Rydberg blockade on a 14-site patch of the square lattice, at detuning Δ = 1

14 atoms sit on a square grid of spacing 1 (dots are empty):
  1  2  3  4  5
  .  6  .  7  .
  .  8  .  9  .
 10 11 12 13 14
A radius of 1.2 blockades 14 pairs: 1–2, 2–3, 2–6, 3–4, 4–5, 4–7, 6–8, 7–9, 8–11, 9–13, 10–11, 11–12, 12–13, 13–14. No such pair may be doubly excited. In units of half the Rabi frequency, H = −Σ σˣᵢ − Δk on the allowed configurations, where k counts excited atoms and Δ = 1. Bound the lowest energy E₀.

Bounds, including those on Hψ/ψ, ⟨k⟩ and the cliques' levels, are rounded outwards (lower ones down, upper ones up). Widths come from the printed bounds.

Keeping the blockade only inside the cliques {1,2}, {3}, {4,5}, {6,8}, {7,9}, {10,11}, {12}, {13,14} enlarges the space, which can only lower the energy. Each clique is then a superatom whose drive grows as √size, with lowest level −(1 + √(1 + 4×2))/2 = −2 and −(1 + √(1 + 4×1))/2 > −1.619, so E₀ ≥ −6×2 − 2×1.619 = −15.238.

Off-diagonal elements are ≤ 0, so E₀ ≥ min Hψ/ψ for any ψ > 0 (Barta). The N(k) configurations with k excitations leave at most F(k) atoms free to be excited. Take ψ = 1.1ᵏ. Then Hψ/ψ (last column) is lowest for an excited set that leaves the most free:
k | N | such a set | its free atoms | F | −k/1.1 − k − 1.1F ≥
0 | 1 | {} | {1…14} | 14 | −15.4
1 | 14 | {1} | {3…14} | 12 | −15.11
2 | 77 | {1,3} | {5…14} | 10 | −14.82
3 | 214 | {1,3,5} | {6…14} | 9 | −15.63
4 | 326 | {1,3,5,6} | {7,9…14} | 7 | −15.34
5 | 282 | {1,3,5,6,7} | {10…14} | 5 | −15.05
6 | 141 | {1,3,5,10,12,14} | {6,7,8,9} | 4 | −15.86
7 | 38 | {1,3,5,6,10,12,14} | {7,9} | 2 | −15.57
8 | 4 | {1,3,5,6,7,10,12,14} | {} | 0 | −15.28
So this ψ gives E₀ ≥ −15.86. From above, ψ = 1.4ᵏ weights the rows by N×1.96ᵏ ≈ 1, 27.4, 296, 1611, 4811, 8157, 7994, 4223, 871. The unrounded weights give ⟨k⟩ ≥ 5.3578, so E₀ ≤ −(1 + 2/1.4)⟨k⟩ ≤ −13.01.

Now let ψ be any function of k. Barta gives E₀ ≥ −15.46 if every ratio r(k) = ψ(k+1)/ψ(k) has F(k)r(k) ≤ 15.46 − k − k/r(k−1). Rounding each down:
  r(0) = 15.46/14 → 1.104
  r(1) = (15.46 − 1 − 1/1.104)/12 → 1.129
  r(2) = (15.46 − 2 − 2/1.129)/10 → 1.168
  r(3) = (15.46 − 3 − 3/1.168)/9 → 1.099
  r(4) = (15.46 − 4 − 4/1.099)/7 → 1.117
  r(5) = (15.46 − 5 − 5/1.117)/5 → 1.196
  r(6) = (15.46 − 6 − 6/1.196)/4 → 1.11
  r(7) = (15.46 − 7 − 7/1.11)/2 → 1.076
and finally 15.46 − 8 − 8/1.076 ≈ 0.025 ≥ 0. This is a tridiagonal eigenproblem with squared off-diagonals (k+1)F(k) = 14, 24, 30, 36, 35, 30, 28, 16. Rayleigh's upper bound replaces F(k) by its mean (k+1)N(k+1)/N(k), giving 14, 2²×77/14 ≈ 22.0, 3²×214/77 ≈ 25.0, 4²×326/214 ≈ 24.4, 5²×282/326 ≈ 21.6, 6²×141/282 ≈ 18.0, 7²×38/141 ≈ 13.2, 8²×4/38 ≈ 6.74.

Or each excited atom brings its own factor:
atoms | neighbours | factor | true occupation ≈
1, 5, 10, 14 | 1: {2} | 1.34 | 0.70
3, 12 | 3: {2,4} | 1.34 | 0.68
6, 7, 8, 9 | 6: {2,8} | 1 | 0.33
2, 4, 11, 13 | 2: {1,3,6} | 0.62 | 0.01
Of the 1097 configurations, none is worse than the first of these three:
  none excited, all free: −6×1.34 − 4×0.62 − 4×1 ≥ −14.520
  {1,3,5} excited, {6…14} free: −3 − 3/1.34 − 4×1 − 3×1.34 − 2×0.62 ≥ −14.499
  {1,3,5,6} excited, {7,9…14} free: −4 − 3/1.34 − 1/1 − 2×1 − 3×1.34 − 2×0.62 ≥ −14.499
So E₀ ≥ −14.520, against −15.86 with one factor.

Barta's and Rayleigh's bounds, each optimized separately, with parameters counted after symmetry and widths relative to the 5.7969 that driving provably gains below −8:
  ψ(k), from the two tridiagonal eigenvalues (8 parameters): [−15.4561, −13.0439], 42%
  a factor per excited atom (4 parameters): [−14.4879, −13.7893], 12%
  × a function of k (11 parameters): [−14.4415, −13.7899], 11%
  × a factor per free atom (14 parameters, 0.1 s): [−13.8853, −13.7963], 1.5%
  × pair factors at distance 2 in the blockade graph (17 parameters, 0.1 s): [−13.8453, −13.7965], 0.84%
  eigenvector (all 1097 configurations): [−13.7970, −13.7969]

Eigenvectors also give E₀ ≥ −12.4665 at Δ = 0.75 and −15.2267 at 1.25. By concavity in Δ, the ground state's ⟨k⟩ lies between 4(13.7969 − 12.4665) = 5.3216 and 4(15.2267 − 13.7969) = 5.7192.